Quantum Max Cut on a ring of 13

On 13 qubits, hᵢⱼ = (1 − SWAPᵢⱼ)/2 projects on a singlet. Bound the top eigenvalue λ of Σ hᵢⱼ over the 13 edges 1–2, 1–13, 2–3, 3–4, 4–5, 5–6, 6–7, 7–8, 8–9, 9–10, 10–11, 11–12, 12–13.

Bounds are rounded outwards (lower ones down, upper ones up). Percentages come from the printed bounds, and the share of λ that the matching achieves is rounded down.

Any state's score bounds λ from below. A maximum cut, {1,3,5,7,9,11,13} | {2,4,6,8,10,12}, misses 1–13, and scores 12/2 as a product state. Singlets on the matching 1–13, 3–4, 5–6, 7–8, 9–10, 11–12 leave 1/4 on the other edges, and score 6 + 7/4 = 7.75.

From above, a star of d edges has Σh ≤ (d+1)/2, so the positive parts of 2⟨h⟩ − 1 form a fractional matching. Its dual, yᵢ + yⱼ ≥ 1 with y = 1/2 on every vertex, gives λ ≤ (13 + 6.5)/2 = 9.75.

Squares of Hermitian operators are nonnegative, and expand by h² = h and {hᵢⱼ, hᵢₖ} = (hᵢⱼ + hᵢₖ − hⱼₖ)/2. Images are under the 26 symmetries generated by (2 13)(3 12)(4 11)(5 10)(6 9)(7 8) and (1 2 3 4 5 6 7 8 9 10 11 12 13).
  (3 − 2(h₁,₂ + h₁,₁₃))² = 9 − 6(h₁,₂ + h₁,₁₃) − 2h₂,₁₃, weight 1, 13 images
The weighted sum is ≥ 0, with constant 13×9 = 117. Dropping non-edges, each coefficient of −h should reach 12:
  13 edges like 1–2: 2×6 = 12
So λ ≤ 117/12 = 9.75.

Diagonalization certifies 8.8795 ≤ λ ≤ 8.8796. Measured from the lower end, the stars are 9.8% off and these squares 9.8%. At level k of a hierarchy, a semidefinite program finds the best sum of squares of degree-k polynomials in Paulis or swaps:
  Pauli level 1 (6 moments): λ ≤ 12.7167, 43% off
  swap level 1 (111 moments): λ ≤ 9.2271, 3.9% off
  Pauli level 2 (111 moments, 0.2 s): λ ≤ 9.0389, 1.8% off
  swap level 1 plus products of two edges (233 moments, 0.6 s): λ ≤ 8.9736, 1.1% off

Uncertified ⟨h⟩ at swap level 1 (in brackets, one of several top eigenstates, symmetrized), for one edge of each symmetry class: 0.71 (0.68) on 1–2. The relaxation puts 24.234 on the 78 pairs within {1…13}, where a total spin ≥ 1/2 allows (13 − 1)(13 + 3)/8 = 24. That constraint alone gives 9.2113, closing 5% of the gap.

Total spin 13/2 scores 0. For each lower total spin S, the top eigenvalue, and its bound from swap level 1 with ⟨hS²⟩ = S(S+1)⟨h⟩ imposed:
  S = 11/2, irrep [12,1], dimension 13 − 1 = 12: 1.971; bound 2.190
  S = 9/2, irrep [11,2], dimension 78 − 13 = 65: 3.876; bound 4.352
  S = 7/2, irrep [10,3], dimension 286 − 78 = 208: 5.629; bound 6.271
  S = 5/2, irrep [9,4], dimension 715 − 286 = 429: 7.127; bound 7.779
  S = 3/2, irrep [8,5], dimension 1287 − 715 = 572: 8.252; bound 8.761
  S = 1/2, irrep [7,6], dimension 1716 − 1287 = 429: 8.880; bound 9.203
Only S = 1/2 has a bound reaching λ.

By the printed squares alone, the matching achieves 7.75/9.75 ≥ 79.4% of λ. With an integral matching the star formula would read (13 + 6)/2 = 9.5, which the squares miss but diagonalization confirms.